Temple and Schur bounds for Mn₂Ni₂ as a butterfly

Sites 1, 2 are Mn²⁺ (s = 5/2); sites 3, 4 are Ni²⁺ (s = 1). H = Σ J Sᵢ·Sⱼ over 5 bonds (model values, cm⁻¹):
J = 8 on 1–3, 1–4, 2–3
J = 6 on 2–4
J = 4 on 1–2
Bound E(S), the lowest energy of total spin S, and find the ground state's spin.

Bounds are rounded outwards (lower ones down, upper ones up), and the squared elements w and the terms of Schur's sum are rounded up. Errors and differences come from the printed numbers.

With S(…) summing spins, H is H₀ = 4 S₁·S₂ + 8 S(1,2)·S(3,4) plus V = −2 S₂·S₄. If S(1,2) and S(3,4) have spins a and b, H₀ has Kambe's levels ε = −2 a(a+1) − 4 b(b+1) + 4 S(S+1) − 35. Also −2 S₂·S₄ ≥ −2×(5/2)×1 = −5.

By Weyl, a sector's nth level is at least its nth ε − 5; ρ is this bound for n = 2. Its first Kambe state has ⟨H⟩ = η ≥ E, where each bond of V adds J × projection factors × the dot product of the groups it joins. V's squared elements w to other states follow from 6j symbols, and only nonzero ones are listed. Temple gives E ≥ η − Σw/(ρ − η) if η < ρ. The Schur complement gives E ≥ L if L < ρ and Σ w/(ε − 5 − L) ≤ η − L.

S = 1, 7 multiplets: (a, b) = (3, 2) at ε = −75, (2, 2) at −63, (1, 2) at −55, (2, 1) at −47, …
  η = −75 − 2×(1/2)×(1/2)×(−8) = −71, and ρ = −68.
  To (2, 2) at −63: w = 2²×27/40 = 2.7
  To (2, 1) at −47: w = 2²×81/40 = 8.1
  Temple: E ≥ −71 − 10.8/3 ≥ −74.600.
  Schur: L = −72.068 works, as 2.7/4.068 + 8.1/20.068 ≤ 0.6638 + 0.4037 = 1.0675 ≤ 1.068.

S = 2, 9 multiplets: (a, b) = (4, 2) at ε = −75, (3, 2) at −59, (2, 2) at −47, (3, 1) at −43, …
  η = −75 − 2×(1/2)×(1/2)×(−10) = −70, and ρ = −64.
  To (3, 2) at −59: w = 2²×5/7 < 2.858
  To (3, 1) at −43: w = 2²×10/7 < 5.715
  Temple: E ≥ −70 − 8.573/6 ≥ −71.429.
  Schur: L = −70.68 works, as 2.858/6.68 + 5.715/22.68 ≤ 0.4279 + 0.252 = 0.6799 ≤ 0.68.

S = 0, 3 multiplets: (a, b) = (2, 2) at ε = −71, (1, 1) at −47, (0, 0) at −35.
  η = −71 − 2×(1/2)×(1/2)×(−6) = −68, and ρ = −52.
  To (1, 1) at −47: w = 2²×8/3 < 10.6667
  Temple: E ≥ −68 − 10.6667/16 ≥ −68.667.
  Schur: L = −68.641 works, as 10.6667/16.641 ≤ 0.64099 ≤ 0.641.

S = 3, 9 multiplets: (a, b) = (5, 2) at ε = −71, (4, 2) at −51, (3, 2) at −35, (4, 1) at −35, …
  η = −71 − 2×(1/2)×(1/2)×(−12) = −65, and ρ = −56.
  To (4, 2) at −51: w = 2²×11/24 < 1.834
  To (4, 1) at −35: w = 2²×55/72 < 3.056
  Temple: E ≥ −65 − 4.89/9 ≥ −65.544.
  Schur: L = −65.318 works, as 1.834/9.318 + 3.056/25.318 ≤ 0.1969 + 0.1208 = 0.3177 ≤ 0.318.

Diagonalization certifies −71.60632 ≤ E(1) ≤ −71.60631. Errors from that upper end, relative to η − E ≈ −71 + 71.60631 = 0.60631, with Schur and Ritz keeping the lowest Kambe states exactly:
  Weyl: ≥ −80 (1384%)
  Temple: ≥ −74.600 (494%)
  1 state: ≥ −72.068 (76%), ≤ −71 (100%)
  2 states: ≥ −71.710 (17%), ≤ −71.251 (59%)
  3 states: ≥ −71.704 (16%), ≤ −71.257 (58%)
  5 states: ≥ −71.60724 (0.15%), ≤ −71.6011 (0.86%)
  6 states: ≥ −71.60702 (0.12%), ≤ −71.6014 (0.81%)
With the true second level, about −61.309, in place of ρ, Temple's formula would give −71 − 10.8/9.691 ≈ −72.114, an error of 84%.

For other spins Weyl gives E(4) ≥ −44 from (5, 2), E(5) ≥ −4 from (5, 2), E(6) ≥ 44 from (5, 2), and no less for the rest. So S = 1 is lowest, by between −70.68 + 71.60631 = 0.92631 and −70 + 71.60632 = 1.60632 cm⁻¹.